Moment bounds for a ligand-bridged pair of ions of spin 1 and 3/2

The cluster has six orbitals and seven electrons, with model parameters in eV:
- ion A: orbitals d₁ and d₂ at ε = −1; U = 3, J = 0.5
- ligand L: orbital p at ε = 0; no interaction
- ion B: orbitals d₁, d₂ and d₃ at ε = −3; U = 3, J = 0.5
Each atom has Σ εᵢnᵢ + U Σ nᵢ↑nᵢ↓, plus Kanamori's (U − 5J/2)nᵢnⱼ − 2J Sᵢ·Sⱼ + J(c†ᵢ↑c†ᵢ↓cⱼ↓cⱼ↑ + h.c.) for each pair of its orbitals. The hopping −t Σσ (c†ᵢσ cⱼσ + h.c.) has t = 1.5 for A(d₁)–L(p) and B(d₁)–L(p).

E(S) is this finite model's lowest energy with total spin S, measured from −5 eV, the rounded minimum without hopping. Do high-degree operators on single atoms or bilinears between atoms give the better lower bound?

Bounds are rounded outwards (lower ones down, upper ones up). Gaps and percentages come from the printed numbers, and those marked ≤ are rounded up.

Writing n(s) for n electrons with spin s, the interacting atoms have these lowest energies at and near their fillings:
- A: 1(1/2) at −1; 2(0) at 0.5; 2(1) at −0.5; 3(1/2) at 3.5
- B: 2(0) at −3.5; 2(1) at −4.5; 3(1/2) at −3; 3(3/2) at −4.5; 4(0) at 0.5; 4(1) at −0.5

Without hopping, a lowest state has 2(1) on A, 2(0) on L and 3(3/2) on B, at −0.5 − 4.5. With it, numerical eigenvectors give E(1/2) ≤ −1.1991, E(3/2) ≤ −1.1261 and E(5/2) ≤ −0.9154. For certified lower bounds we minimize ⟨H⟩ over symmetric moments that make ⟨X†Y⟩ positive semidefinite for X and Y in one list for the whole cluster, in a state annihilated by Σnᵢ − 7, by the total Sᶻ − S and S⁺, and by operators that lead to an impossible sector. The list always has 1, c, c† and the bilinears within each atom.

One route adds the bilinears between atoms, which gives the D, Q and G conditions. The other makes each interacting atom's density matrix positive, and adds the spin-½ parts of its cubic operators c†cc and quintic ones c†c†ccc, with adjoints, in which just one orbital, a hopping one, appears an odd number of times. For example, with A's orbitals numbered in order, the commutator of c₁↑ with that atom's energy is −c₁↑ + 3n₁↓c₁↑ + 1.5n₂↑c₁↑ + 2n₂↓c₁↑ − 0.5S⁻₂c₁↓ + 0.5c†₁↓c₂↓c₂↑. Spin dressing adds Sᶻc↑ + S⁻c↓, with an ion's spin and another atom's hopping electron.

constraints | moments for each S | seconds | E(1/2) ≥ | E(3/2) ≥ | E(5/2) ≥ | gap/|E(1/2)|
atomic density matrices | 129, 129, 129 | 0.7 | −1.831 | −1.585 | −0.9155 | 53%
those + cubic | 193, 193, 193 | 1 | −1.2262 | −1.1781 | −0.9155 | 2.3%
those + cubic + quintic | 441, 441, 441 | 2.9 | −1.2168 | −1.1709 | −0.9155 | 1.5%
DQG | 170, 170, 170 | 0.6 | −1.2245 | −1.1262 | −0.9155 | 2.1%
DQG + atomic density matrices | 213, 213, 213 | 1.2 | −1.2244 | −1.1262 | −0.9155 | 2.1%
both routes | 493, 493, 493 | 3.7 | −1.2131 | −1.1262 | −0.9155 | 1.2%
both + spin dressing | 648, 648, 648 | 4.8 | −1.2035 | −1.1262 | −0.9155 | 0.37%

For the doublet, which hopping takes down to −1.20 eV, DQG leaves 1.4 times the gap that the atomic route does. The trial states put the quartet 73 meV above the doublet, and the table proves at least 72.9 meV. These are some uncertified optimal moments for S = 1/2, each rounded on its own, where a hop is Σσ (c†c + h.c.).

mean of | first row | with cubic | DQG | last row | trial state, symmetrized
electrons in A(d₁) | 1.012 | 1.017 | 1.133 | 1.131 | 1.130
electrons in A(d₂) | 1.065 | 1.188 | 1.000 | 1.000 | 1.000
electrons in L(p) | 1.686 | 1.710 | 1.717 | 1.721 | 1.723
electrons in B(d₁) | 1.012 | 1.086 | 1.149 | 1.148 | 1.147
electrons in B(d₂) | 1.112 | 1.000 | 1.000 | 1.000 | 1.000
spin squared on A | 1.903 | 1.622 | 1.756 | 1.767 | 1.773
spin squared on B | 3.336 | 3.509 | 3.395 | 3.405 | 3.414
hop A(d₁)–L(p) | 1.029 | 0.881 | 0.844 | 0.834 | 0.827
hop L(p)–B(d₁) | 1.029 | 0.828 | 0.830 | 0.818 | 0.813
spin product of A and B | −2.135 | −2.102 | −2.115 | −2.129 | −2.137

Scaling every hopping changes the comparison as follows, leaving out S = 5/2 (within 1 meV throughout).

S | factor | E(S) ≤ | with cubic | gap | DQG | gap
1/2 | 0.25 | −0.07077 | −0.07096 | 0.27% | −0.07099 | 0.31%
1/2 | 0.5 | −0.2880 | −0.2903 | 0.80% | −0.2910 | 1.0%
1/2 | 2 | −4.4901 | −4.641 | 3.4% | −4.5235 | 0.74%
1/2 | 4 | −12.5640 | −12.782 | 1.7% | −12.5808 | 0.13%
3/2 | 0.25 | −0.070152 | −0.07066 | 0.72% | −0.070153 | ≤0.01%
3/2 | 0.5 | −0.27919 | −0.2853 | 2.2% | −0.27920 | ≤0.01%
3/2 | 2 | −4.41798 | −4.4910 | 1.7% | −4.41799 | ≤0.01%
3/2 | 4 | −12.53733 | −12.5844 | 0.38% | −12.53734 | ≤0.01%